Quantum Max Cut on a graph with 9 vertices and 13 edges

On 9 qubits, hᵢⱼ = (1 − SWAPᵢⱼ)/2 projects on a singlet. Bound the top eigenvalue λ of Σ hᵢⱼ over the 13 edges 1–2, 1–8, 2–3, 2–4, 3–4, 3–6, 4–5, 5–6, 5–9, 6–7, 7–8, 7–9, 8–9.

Bounds are rounded outwards (lower ones down, upper ones up). Percentages come from the printed bounds, and the share of λ that the matching achieves is rounded down.

Any state's score bounds λ from below. A maximum cut, {1,4,6,9} | {2,3,5,7,8}, misses 2–3, 7–8, and scores 11/2 as a product state. Singlets on the matching 2–4, 3–6, 5–9, 7–8 leave 1/4 on the other edges, and score 4 + 9/4 = 6.25.

From above, a star of d edges has Σh ≤ (d+1)/2, so the positive parts of 2⟨h⟩ − 1 form a fractional matching. Its dual, yᵢ + yⱼ ≥ 1 with y = 1/2 on every vertex, gives λ ≤ (13 + 4.5)/2 = 8.75.

Squares of Hermitian operators are nonnegative, and expand by h² = h and {hᵢⱼ, hᵢₖ} = (hᵢⱼ + hᵢₖ − hⱼₖ)/2. Images are under the 4 symmetries generated by (3 4)(5 6)(7 9) and (2 8)(3 7)(4 9).
  (3 − 2(h₁₂ + h₁₈))² = 9 − 6(h₁₂ + h₁₈) − 2h₂₈, weight 24
  (5 − 3(h₃₆ + h₆₇) − h₅₆)² = 25 − 15(h₃₆ + h₆₇) − 6h₅₆ − 1.5(h₃₅ + h₅₇) − 4.5h₃₇, weight 4, 2 images
  (7 − 4(h₃₆ + h₆₇) − 2h₅₆)² = 49 − 28(h₃₆ + h₆₇) − 16h₅₆ − 4(h₃₅ + h₅₇) − 8h₃₇, weight 3, 2 images
  (3 − 2(h₂₃ + h₂₄ + h₃₄))² = 9 − 6(h₂₃ + h₂₄ + h₃₄), weight 24, 2 images
The weighted sum is ≥ 0, with constant 24×9 + 2×4×25 + 2×3×49 + 2×24×9 = 1142. Dropping non-edges, each coefficient of −h should reach 144:
  1–2, 1–8: 24×6 = 144
  2–3, 2–4, 7–8, 8–9: 24×6 = 144
  3–4, 7–9: 24×6 = 144
  3–6, 4–5, 5–9, 6–7: 4×15 + 3×28 = 144
  5–6: 2×4×6 + 2×3×16 = 144
So λ ≤ 1142/144 < 7.9306.

Diagonalization certifies 7.45993 ≤ λ ≤ 7.45994. Measured from the lower end, the stars are 17% off and these squares 6.3%. At level k of a hierarchy, a semidefinite program finds the best sum of squares of degree-k polynomials in Paulis or swaps:
  Pauli level 1 (13 moments): λ ≤ 10.5944, 42% off
  swap level 1 (121 moments): λ ≤ 7.6989, 3.2% off
  Pauli level 2 (121 moments, 0.1 s): λ ≤ 7.6102, 2.0% off
  swap level 1 plus products of two edges (357 moments, 0.3 s): λ ≤ 7.45996, <0.001% off

Uncertified ⟨h⟩ at swap level 1 (in brackets, the top eigenstate), for one edge of each symmetry class: 0.73 (0.74) on 1–2, 0.43 (0.30) on 2–3, 0.59 (0.78) on 3–4, 0.70 (0.66) on 3–6, 0.53 (0.61) on 5–6. The relaxation puts 12.230 on the 36 pairs within {1…9}, where a total spin ≥ 1/2 allows (9 − 1)(9 + 3)/8 = 12. That constraint alone gives 7.6576, closing 17% of the gap.

Total spin 9/2 scores 0. For each lower total spin S, the top eigenvalue, and its bound from swap level 1 with ⟨hS²⟩ = S(S+1)⟨h⟩ imposed:
  S = 7/2, irrep [8,1], dimension 9 − 1 = 8: x/2 ≈ 2.707, where x² − 8x + 14 = 0; bound 2.758
  S = 5/2, irrep [7,2], dimension 36 − 9 = 27: 4.806; bound 5.128
  S = 3/2, irrep [6,3], dimension 84 − 36 = 48: 6.567; bound 6.753
  S = 1/2, irrep [5,4], dimension 126 − 84 = 42: 7.460; bound 7.645
Only S = 1/2 has a bound reaching λ.

By the printed squares alone, the matching achieves 6.25/7.9306 ≥ 78.8% of λ.